⁵⁹Ni in the p3/2–f5/2–p1/2–g9/2 shell model with a surface delta force, spin 5/2

⁵⁹Ni is modelled as three neutrons outside an inert ⁵⁶Ni core, in the finite basis of the orbits 1p3/2, 0f5/2, 1p1/2 and 0g9/2 at ε = 0, 0.8, 1.1 and 3.5 MeV. They interact only through the surface delta force −4πA δ(Ω₁₂), with all radial integrals set to 1 and A = 0.4 MeV. Bound E, the lowest of the 26 levels with spin I = 5/2 and either parity.

Bounds are rounded outwards (lower ones down, upper ones up). Gaps come from the printed numbers, and each set of other percentages is rounded to sum to 100%, counting any unlisted rest.

Some diagonal elements of the interaction V, in MeV:
p3/2–p3/2, J = 0, 2: −0.80, −0.16
p3/2–f5/2, J = 1…4: 0, −0.14, 0, −0.46
p3/2–p1/2, J = 1, 2: 0, −0.32
f5/2–f5/2, J = 0, 2, 4: −1.20, −0.27, −0.11
f5/2–p1/2, J = 2, 3: −0.48, 0
p1/2–p1/2, J = 0: −0.40
Between J = 0 pairs in p3/2, f5/2, p1/2, g9/2, V ≈ [−0.80, −0.98, −0.57, −1.26; −0.98, −1.20, −0.69, −1.55; −0.57, −0.69, −0.40, −0.89; −1.26, −1.55, −0.89, −2.00].

Average over all determinants of (p3/2)³. Pair counts times means of the unrounded V are 3·(−0.267) for p3/2–p3/2. With Σε = 0, this centroid, taken without regard to spin, is −0.80.

H is the sum over 3 pairs of V + (ε₁ + ε₂)/2, whose lowest eigenvalues are at least −2.951 (J = 0⁺), −0.953 (J = 2⁺), −0.163 (J = 4⁺) and 0.118 (J = 2⁺). So E ≥ 3·(−2.951) ≥ −8.86. By Sasaki's bound one pair state holds at most (3 − 1)/2 = one pair, so filling the multiplets gives E ≥ 1·(−2.951) + 2·(−0.953) ≥ −4.86.

Minimizing ⟨H⟩ over two-body density matrices that obey necessary conditions gives a lower bound. Coupled to good angular momentum, the matrix has 65 entries, with ⟨I²⟩ = 35/4 (which fixes the spin only on average). D, Q and G require ⟨O†O⟩ ≥ 0 for O = aa, a†a† and a†a, and T1 and T2 require ⟨O†O + OO†⟩ ≥ 0 for a†a†a† and a†a†a, in blocks labelled by the rank and parity of O. Where a row's optimum clearly violates a block not yet imposed, one is named.
conditions | blocks, largest size | E ≥ | gap | violated eigenvalue | time
D | 13, 6 | −5.69 | 97% | G(1⁺): −0.27 | 40 ms
DQ | 26, 6 | −5.69 | 97% | G(1⁺): −0.27 | 70 ms
DG | 29, 9 | −2.88 | 33% | T2(1/2⁻): −0.019 | 0.1 s
DQG | 42, 9 | −2.88 | 33% | T2(1/2⁻): −0.019 | 0.1 s
+T1 | 63, 16 | −2.88 | 33% | T2(1/2⁻): −0.019 | 0.3 s
+T2 | 88, 50 | −2.72 | 29% | – | 2 s
From above, diagonalization in the better parity sector (64 states, 20 ms) gives −1.44. So −2.72 ≤ E ≤ −1.44 MeV, with the lower bound from the +T2 row, whose own certificate isn't printed. Gaps to that upper bound are shares of 4.40 MeV, the depth of V's lowest eigenvalue.

In the trial state, the DQG certificate's squares make up its gap of 1.44 MeV (G 81%, D 19%). Of its 16 G blocks, these matter most. Listed, from unrounded values, are the lowest eigenvalue at the DQ optimum, the MeV lost if the block is dropped, its squares' value in the trial state, and the main transitions in its leading square.
block | eigenvalue | loss | value | transitions
(1⁺) | −0.27 | 0.65 | 0.39 | 27% g9/2→g9/2, 17% f5/2→f5/2, 14% p1/2→p3/2
(2⁺) | −0.20 | 0.051 | 0.20 | 26% f5/2→p3/2, 22% p1/2→p3/2, 21% p1/2→f5/2
(2⁻) | −0.07 | 0.041 | 0.23 | 86% g9/2→f5/2, 14% f5/2→g9/2
(3⁺) | −0.27 | 0.031 | 0.21 | 93% g9/2→g9/2
(3⁻) | −0.04 | 0.025 | 0.11 | 45% g9/2→f5/2, 44% g9/2→p3/2, 8% f5/2→g9/2

The orbits' occupations (uncertified), and the number of pairs in the fullest J = 0 state:
optimum | p3/2 | f5/2 | p1/2 | g9/2 | pairs
DQ | 1.07 | 1.04 | 0.31 | 0.59 | 2.34
DQG | 1.48 | 0.97 | 0.21 | 0.33 | 1.29
+T1 | 1.48 | 0.97 | 0.21 | 0.33 | 1.29
+T2 | 1.53 | 0.93 | 0.21 | 0.33 | 1.26
diagonalization | 1.38 | 1.34 | 0.14 | 0.14 | 0.93

With ⟨H⟩ ≤ −1.44 added, the last rung proves that the lowest state has, on average, 0.22 to 2.72 nucleons in p3/2, 0.02 to 2.29 in f5/2, 0.00 to 1.25 in p1/2 and 0.00 to 1.13 in g9/2. So p3/2 holds at least 0.28 fewer than the 3 of simple filling.